Glauber dynamics of the Ising antiferromagnet on the two-leg ladder

Every site of the two-leg ladder (each site has 2 leg bonds and 1 rung bond) has a spin + or −. A configuration's weight has a factor 3/5 per leg bond with equal spins and 2/5 per rung bond with equal spins. At rate 1 each site is redrawn given the rest. Bound the generator's least nonzero decay rate Δ, for all large periodic systems whose length is a multiple of 6 cells.

All bounds and ranges are rounded outwards (lower limits down, upper ones up). The percentage width comes from the printed bounds.

Dobrushin's bound. A one-site difference between two coupled copies heals at rate 1. It spreads to a neighbour no faster than its influence, the total variation by which it changes that neighbour's law. So Δ ≥ 1 − Σ influence. Throughout, outside neighbours are treated as independent, even if shared or adjacent, which only adds cases. A site's law, as one neighbour (the partner) changes, with one row for each value of its odds:
other neighbours | odds +:− without the partner | P(+) if the partner is +, − | influence
leg bond:
leg +, rung + | 6:25 | 18/143, 2/7 | 160/1001
leg +, rung − | 3:2 | 9/19, 5/7 | 32/133
leg −, rung + | 2:3 | 2/7, 10/19 | 32/133
leg −, rung − | 25:6 | 5/7, 125/143 | 160/1001
rung bond:
leg ++ | 9:25 | 18/143, 9/19 | 945/2717
leg +− | 1:1 | 2/7, 5/7 | 3/7
leg −− | 25:9 | 10/19, 125/143 | 945/2717
Here 1 − (2·32/133 + 1·3/7) gives Δ ≥ 12/133.

Pairs. Minus the generator is a sum H of projectors hₓ = 1 − (conditional average over site x), which commute unless adjacent, so H² ≥ H + Σ{h,h′} over bonds. Also {h,h′} ≥ −c(h + h′), with c the two sites' maximal correlation given the rest. The largest distinct values:
bond | their odds without each other | joint weights | c²
leg | 3:2, 3:2 | [[9,10], [10,4]] | 64²/(19·14·19·14) = 1024/17689
rung | 1:1, 1:1 | [[2,5], [5,2]] | 21²/(7·7·7·7) = 9/49
So the largest c on each bond equals the largest influence, and this gains nothing on Dobrushin.

The coefficient of h may depend on the other sites, which h leaves alone. An exact check shows {h,h′} + ah + a′h′ ≥ 0 with these a, listed by the site's odds without its partner, for partner +, −:
leg bond: 6:25 → 0.22, 0.16; 25:6 → 0.16, 0.22; 3:2 → 0.25, 0.25; 2:3 → 0.25, 0.25
rung bond: 9:25 → 0.39, 0.34; 25:9 → 0.34, 0.39; 1:1 → 0.43, 0.43
Over its bonds, a site's a add up to 2·0.22 + 0.39 = 0.83 amid leg ++, rung +; 0.16 + 0.25 + 0.43 = 0.84 amid leg +−, rung +; 2·0.25 + 0.34 = 0.84 amid leg ++, rung −; 0.16 + 0.25 + 0.43 = 0.84 amid leg +−, rung −; 2·0.25 + 0.34 = 0.84 amid leg −−, rung +; 2·0.22 + 0.39 = 0.83 amid leg −−, rung −. The largest possible sum is 0.84, so Δ ≥ 0.16.

Clusters. A semidefinite program shares the products in H² among the bonds and the connected sets of k sites, so that each set's Σb{h,h′} + Σah is ≥ 0 for every boundary. Then Δ ≥ 1 − Σa, summed over the sets that contain a site.
k | shapes | boundary cases | Δ ≥ (each a constant) | Δ ≥ (each a depends on the neighbours) | unknowns in the latter | seconds
2 | 2 | 16 | 0.0902 | 0.180 | 14 | 0.02
3 | 2 | 60 | 0.153 | 0.200 | 55 | 0.1
4 | 5 | 173 | 0.198 | 0.215 | 125 | 1
5 | 6 | 482 | 0.206 | 0.218 | 264 | 24
Without the positive products of non-neighbours, k = 5 gives 0.211.

Upper bound. Δ ≤ ⟨H²⟩/⟨H⟩ for any test function. Take Σεₓuₓ, with u = 1, −1 on +, − and ε alternating in sign. With dₓ = hₓuₓ, the ratio is 1 + 2Σ_bonds Re(ε*ε′)⟨dd′⟩/Σ_sites |ε|²⟨d²⟩. Each average lies between its extremes over all boundary conditions of a surrounding patch:
patch | ⟨d²⟩ | ⟨dd′⟩ leg | ⟨dd′⟩ rung | Δ ≤
6 sites (0.01 s) | 0.681 to 0.717 | 0.126 to 0.153 | 0.26 to 0.281 | 0.286
10 sites (0.01 s) | 0.698 to 0.703 | 0.133 to 0.136 | 0.269 to 0.273 | 0.239
14 sites (0.02 s) | 0.7004 to 0.701 | 0.1341 to 0.1344 | 0.2709 to 0.2713 | 0.231
20 sites (0.4 s) | 0.70067 to 0.70072 | 0.134286 to 0.134291 | 0.27106 to 0.27108 | 0.230
Per cell, the last is 1 + (−4·0.134286 − 2·0.27106)/(2·0.70072). So 0.218 ≤ Δ ≤ 0.230, a width of 5.2% of the upper bound.